Closed-walk bounds for the Γ-matrix Kitaev model on a five-coordinated tetragonal net, K = (3, 3, 1)

Spins 3/2, each with five anticommuting Hermitian matrices Γ that square to 1, sit on an infinite five-coordinated tetragonal net. Its 3D cell has eight sites (A1 to A8), and A3(0,0,1) is A3 shifted by (0,0,1) cells. Each cell's 20 bonds form three symmetry classes:
class 1, K₁ = 3: A1–A7, A2–A3, A4–A5, A6–A8 (making dimers)
class 2, K₂ = 3: A1–A2, A1–A3(0,0,1), A2–A7(0,0,−1), A3–A7, A4–A6(0,0,1), A4–A8, A5–A6, A5–A8(0,0,1) (making chains)
class 3, K₃ = 1: A1–A6(0,1,0), A1–A6(0,1,1), A2–A5(−1,1,0), A2–A5(−1,1,−1), A3–A4, A3–A4(0,0,−1), A7–A8(−1,0,0), A7–A8(−1,0,1) (making chains)
A site uses a different Γ for each of its bonds in H = Σ K ΓᵢΓⱼ. Bound the ground-state energy per site, e, without assuming a flux sector.

Bounds are rounded outwards (lower ones down, upper ones up). Gaps come from the printed bounds.

Kitaev's mapping turns H into free Majorana fermions with conserved bond signs uᵢⱼ = −uⱼᵢ = ±1. For the best signs, e = −⟨|ε|⟩/2, averaged over the eigenvalues ε of Mᵢⱼ = iKuᵢⱼ. Row sums show |ε| ≤ 11. The moments μₙ = ⟨εⁿ⟩ count closed walks, and odd loops cancel against their reverses. Let w₁, w₂, w₃, w₄ be the mean product of iu around these loops, from −1 (π flux) to 1:
w₁: A1–A2–A3–A7, four squares a cell
w₂: A1–A2–A3–A7–A2(0,0,1)–A3(0,0,1), four hexagons a cell
w₃: A3–A4–A3(0,0,1)–A7(0,0,1)–A8(−1,0,1)–A7, eight hexagons a cell
w₄: A2–A3–A4–A3(0,0,1)–A2(0,0,1)–A5(−1,1,0), four hexagons a cell
With ΣK² = 29 at A1,
  μ₂ = 29
  μ₄ = 1437 + 324w₁
  μ₆ = 83693 + 38880w₁ + 4374w₂ + 108w₃ + 54w₄
  μ₈ = 5316289 + 3670272w₁ + 752328w₂ + 21888w₃ + 10944w₄ + 174312v
where −1 ≤ v ≤ 1 averages the 180 further loops a cell that 8 steps can trace.

Cauchy–Schwarz gives e ≥ −√μ₂/2 ≥ −2.6926. An even polynomial that touches t = |ε| from above at 4 and 7 uses more:
  116816 + 13605t² − 158t⁴ + t⁶ − 74536t = (t − 4)²(t − 7)²(149 + 22t + t²) ≥ 0.
Averaging gives 74536⟨|ε|⟩ ≤ 368008 − 12312w₁ + 4374w₂ + 108w₃ + 54w₄, which is at most 384856, at w₁ = −1, w₂ = 1, w₃ = 1 and w₄ = 1. So e ≥ −48107/18634 > −2.5817.

For a trial sector, take u = 1 along each bond as listed, but −1 on A6–A8, A1–A3(0,0,1) and A4–A8, repeated in every cell. Then w₁ = −1, w₂ = 1, w₃ = 1 and w₄ = 1, and this sector has μ₄ = 1113 and μ₆ = 49349. Hölder's inequality gives e ≤ −√(μ₂³/μ₄)/2 ≤ −2.3405, and polynomials under |ε| of degree 8 and 32 give −2.5266 and −2.5727. An uncertified band sum is −2.5728.

Any even polynomial above |ε| on [0, 11] bounds e from below once every loop is given its worst flux. A linear program picks one of each degree, and Sturm's theorem checks it. The last two columns describe the uncertified optimum, and like the gap they use the loop relations.
degree | loop types | e ≥ | with loop relations | relative gap to −2.5727 | touches at t | w₁, w₂, w₃, w₄
2 | 0 | −2.6926 | −2.6926 | 4.7% | 5.4 | –
4 | 1 | −2.6435 | −2.6435 | 2.8% | 5.1, 11.0 | −1
6 | 4 | −2.5814 | −2.5814 | 0.34% | 3.8, 6.9 | −1, 1, 1, 1
8 | 23 | −2.5814 | −2.5788 | 0.24% | 3.7, 6.8, 11.0 | −1, 1, 1, 1
10 | 93 | −2.5814 | −2.5738 | 0.043% | 3.4, 5.8, 7.4 | −1, 1, 1, 1
The 968 loop relations at degree 10 are among the linear inequalities that follow when two loops' signs fix that of a third.

The best lower bound is the table's entry for degree 10 with loop relations, from a separate polynomial that isn't printed. So −2.5738 ≤ e ≤ −2.5727. At degree 10 with the loop relations, w₁ ≥ −0.98 would force e ≥ −2.5718, so over 99% of those squares have π flux; and w₂ ≤ 0.98 would force e ≥ −2.5721, so over 99% of those hexagons have zero flux. Only w₁, w₂ and w₃ were tested in this way.